Two electrons on a ring with two barriers

Two electrons (ħ = m = 1) move in the continuum on a ring of circumference 16, with −8 ≤ x ≤ 8, in the potential v(x) = 2χ[−1.5, −0.5] + 2χ[0.5, 1.5], where χ is 1 on its interval and 0 elsewhere. They have the softened Coulomb repulsion w(r) = 1/√(r² + 0.0625) along the chord r = (16/π)|sin(πΔx/16)|. E is the lowest singlet without flux. What does a flux Φ of half a quantum do?

Bounds, including those on w and one-electron levels, are rounded outwards (lower ones down, upper ones up). Gaps come from the printed numbers.

The lowest one-electron levels are:
Φ | orbital | free wavenumber | energy to first order in v | certified at least
0 | 1 | 0 | 0 + 0.250 | 0.025
0 | 2, 3 | ±(1/8)π | 0.077 + 0.250 ± 0.172 | 0.100, 0.224
0 | 4, 5 | ±(1/4)π | 0.308 + 0.250 ± 0 | 0.400, 0.611
½ | 1, 2 | ±(1/16)π | 0.019 + 0.250 ± 0.229 | 0.025, 0.099
Dropping w gives E ≥ 2 × 0.025 = 0.050, and w ≥ w(16/π) ≥ 0.196 raises that to 0.246.

A preliminary trial state gives E ≤ 0.38. Bazley's inequality w ≥ P[P(w + c)⁻¹P]⁻¹P − c holds for any projection P and shift c > 0. If P keeps the orbital products with energy under the cutoff 0.38 + c, all others stay at or above 0.38, and a finite matrix gives the bound. For the orbitals (1,1) alone, ⟨w⟩ ≈ 0.762 would become 1/1.538 − 0.2 ≈ 0.450 at c = 0.2. The cutoff 0.58 keeps eight singlets and gives 0.370. The best trial state's main configurations in the first eight orbitals have these uncertified weights.
orbitals | energy | in that matrix's lowest state | in the best trial state
(1,1) | 2 × 0.025 = 0.050 | 0.4882 | 0.4823
(2,2) | 2 × 0.100 = 0.200 | 0.3442 | 0.3478
(1,3) | 0.025 + 0.224 = 0.249 | 0.1657 | 0.1677
(3,3) | 2 × 0.224 = 0.448 | 0.0013 | 0.0014
(2,4) | 0.100 + 0.400 = 0.500 | 0.0006 | 0.0007
all others | – | under 0.0005 | 0.0001

Rayleigh–Ritz gives upper bounds, and gaps are relative to w's effect, 0.321.
c | cutoff | states | lower | upper | gap | time
0.2 | 0.58 | 8 | 0.37041 | 0.37086 | 0.14% | 30 ms
1 | 1.38 | 23 | 0.37056 | 0.37078 | 0.069% | 30 ms
3 | 3.38 | 64 | 0.370638 | 0.370713 | 0.023% | 40 ms
10 | 10.38 | 209 | 0.370665 | 0.370686 | 0.0065% | 80 ms
So 0.370665 ≤ E ≤ 0.370686. The trial state has ⟨w⟩ ≈ 0.234 and largest natural occupations 1.264, 0.697, 0.038, under 0.001.

The same method encloses the other states.
state | bound without w | main orbitals and weight | lower | upper | minus E
lowest triplet at Φ = 0 | 0.125 | (1,2), 93% | 0.372089 | 0.372104 | [0.001403, 0.001439]
lowest singlet at Φ = ½ | 0.050 | (1,1), 48% | 0.371139 | 0.371160 | [0.000453, 0.000495]
lowest triplet at Φ = ½ | 0.124 | (1,2), 93% | 0.371619 | 0.371634 | [0.000933, 0.000969]
The flux raises the ground state by between 0.000453 and 0.000495. The ground state is a singlet at both fluxes.

Other repulsions give:
w | ground state at Φ = 0 | at Φ = ½ | shift
0.1/√(r² + 0.0625) | singlet [0.11288, 0.11290] | singlet [0.11330, 0.11331] | [0.00040, 0.00043]
0.25/√(r² + 0.0625) | singlet [0.17461, 0.17463] | singlet [0.17511, 0.17513] | [0.00048, 0.00052]
0.5/√(r² + 0.0625) | singlet [0.24805, 0.24807] | singlet [0.24855, 0.24857] | [0.00048, 0.00052]
1.5/√(r² + 0.0625) | singlet [0.48484, 0.48486] | triplet [0.48509, 0.48511] | [0.00023, 0.00027]